Casimir bounds for a Heisenberg magnet on a graph of seven sites and nine bonds

Site i has spin sᵢ and spin vector Sᵢ (ħ = 1). Enclose the lowest eigenvalue E₀ of
  (a) H = 2S₁·S₂ + 2S₂·S₃ + 2S₂·S₄ − S₂·S₅ + 2S₃·S₅ − S₃·S₆ − S₄·S₅ + 2S₄·S₇ − S₆·S₇, with all spins 1/2
  (b) H = 3S₁·S₂ + 5S₂·S₃ + 5S₂·S₄ + 3S₂·S₅ + S₃·S₅ + 3S₃·S₆ + S₄·S₅ + 3S₄·S₇ + 3S₆·S₇, with spin 1/2 on sites 1, 3, 4, 6 and 7; 5/2 on sites 2 and 5

Bounds are rounded outwards (lower ones down, upper ones up). Percentages come from the rounded numbers as printed.

(a) Giving each term its own lowest eigenvalue, E₀ ≥ −17/2. Larger blocks can do better, and the addition of angular momenta solves some of them.

If the spins of two groups of sites add up to p ≥ q, the scalar product of their spin vectors is at least −q(p + 1). Allowing stars (a site with some of its neighbours), write H as the sum of the left sides in
  −S₂·S₅ ≥ −1/4
  −S₃·S₆ ≥ −1/4
  −S₄·S₅ ≥ −1/4
  −S₆·S₇ ≥ −1/4
  2S₃·S₅ ≥ −2·(1/2)·(3/2) = −3/2
  2S₄·S₇ ≥ −3/2
  2S₂·(S₁ + S₃ + S₄) ≥ −2·(1/2)·(5/2) = −5/2
So E₀ ≥ −13/2 = −6.5. Allowing fully connected groups gains nothing. Allowing bipartite blocks (two groups with every bond between them) gains nothing.

For an upper bound, take 5a − 3b − 2c, where a = (1,2)(3,5)(4,7), b = (1,5)(2,3)(4,7), c = (1,7)(2,4)(3,5) are products of singlets (↑↓ − ↓↑)/√2, with the free spin up. Between two of them, Sᵢ·Sⱼ is −3/4 or 3/4 times the overlap if their bonds link i to j in an odd or even number of steps, and otherwise 0. So
  ⟨a|H|a⟩ = (3/4)(−2 − 2 − 2) = −9/2
  ⟨a|b⟩ = −1/2, ⟨a|H|b⟩ = (−3/8)(−2 − 2 − 1 − 2 − 2) = 27/8
  ⟨a|c⟩ = −1/2, ⟨a|H|c⟩ = (−3/8)(−2 − 2 − 2 − 2) = 3
  ⟨b|H|b⟩ = (3/4)(−2 − 2) = −3
  ⟨b|c⟩ = 1/4, ⟨b|H|c⟩ = (3/16)(−2 − 2 − 2 − 1 − 2 + 1 − 2) = −15/8
  ⟨c|H|c⟩ = (3/4)(−2 − 2) = −3
and ⟨H⟩ = [25·(−9/2) − 30·(27/8) − 20·3 + 9·(−3) + 12·(−15/8) + 4·(−3)]/[25 − 30·(−1/2) − 20·(−1/2) + 9 + 12·(1/4) + 4] = −447/88 ≤ −5.0795.

Hence −6.5 ≤ E₀ ≤ −5.0795, a gap of 28% of the trial energy's depth below the spectrum's mean (at 0). Numerically (uncertified) E₀ ≈ −5.2284, so the lower bound has 90% of the slack.

(b) Term by term, E₀ ≥ −237/4.

Allowing stars, write H as the sum of the left sides in
  (1/2)S₂·(S₃ + S₄) ≥ −(1/2)·1·(7/2) = −7/4
  3S₂·(S₁ + S₃ + S₄ + S₅) ≥ −3·(5/2)·5 = −75/2
  (1/2)S₃·(S₂ + S₆) ≥ −(1/2)·(1/2)·4 = −1
  S₃·(S₂ + S₅ + S₆) ≥ −(1/2)·(13/2) = −13/4
  (1/2)S₄·(S₂ + S₇) ≥ −1
  S₄·(S₂ + S₅ + S₇) ≥ −13/4
  (3/2)S₆·(S₃ + S₇) ≥ −(3/2)·(1/2)·2 = −3/2
  (3/2)S₇·(S₄ + S₆) ≥ −3/2
The shared terms add up: 1/2 + 3 + 1/2 + 1 = 5 for S₂·S₃, S₂·S₄; 1/2 + 1 + 3/2 = 3 for S₃·S₆, S₄·S₇; 3/2 + 3/2 = 3 for S₆·S₇. So E₀ ≥ −203/4 = −50.75.

Over all pairs of a group with total spin S, Σ Sᵢ·Sⱼ = [S(S+1) − Σ sᵢ(sᵢ+1)]/2. Allowing fully connected groups, write H as the sum of the left sides in
  (1/2)S₁·S₂ ≥ −(1/2)·(1/2)·(7/2) = −7/8
  (3/2)S₂·(S₁ + S₃ + S₄) ≥ −(3/2)·(3/2)·(7/2) = −63/8
  S₂·(S₁ + S₃ + S₄ + S₅) ≥ −(5/2)·5 = −25/2
  (3/2)S₃·(S₂ + S₆) ≥ −(3/2)·(1/2)·4 = −3
  (3/2)S₄·(S₂ + S₇) ≥ −3
  (3/2)S₆·(S₃ + S₇) ≥ −3/2
  (3/2)S₇·(S₄ + S₆) ≥ −3/2
  S₂·S₃ + S₂·S₅ + S₃·S₅ ≥ (3/4 − 2·(35/4) − 3/4)/2 = −35/4
  S₂·S₄ + S₂·S₅ + S₄·S₅ ≥ −35/4
Here 1/2 + 3/2 + 1 = 3 for S₁·S₂; 3/2 + 1 + 3/2 + 1 = 5 for S₂·S₃, S₂·S₄; 1 + 1 + 1 = 3 for S₂·S₅; 3/2 + 3/2 = 3 for S₃·S₆, S₄·S₇, S₆·S₇. So E₀ ≥ −191/4 = −47.75. Allowing bipartite blocks gains nothing.

For an upper bound, take the state with
  S₁ + S₃ + S₄ + S₅ (spin 4) and S₂ coupled to spin 3/2 up, with scalar product −25/2 and ⟨S₁ᶻ⟩ = ⟨S₃ᶻ⟩ = ⟨S₄ᶻ⟩ = 3/8, ⟨S₂ᶻ⟩ = −3/2, ⟨S₅ᶻ⟩ = 15/8
  the singlet S₆·S₇ = −3/4
In a group of sites at its largest spin p, Sᵢ acts as sᵢ/p times the group's spin, and an inner bond gives sᵢsⱼ. The moments follow from a rule: if spins p and q are coupled to total spin S with Sᶻ = S, the first has the mean z component [S(S+1) + p(p+1) − q(q+1)]/(2S + 2). A bond between separate factors of the state gives ⟨Sᵢᶻ⟩⟨Sⱼᶻ⟩. This gives ⟨H⟩ = 3·(−25/16) + 5·(−25/16) + 5·(−25/16) + 3·(−125/16) + 5/4 + 5/4 + 3·(−3/4) = −87/2 = −43.5.

Hence −47.75 ≤ E₀ ≤ −43.5, a gap of 9.8% of the trial energy's depth below the spectrum's mean (at 0). Numerically E₀ ≈ −43.9034, so the lower bound has 91% of the slack.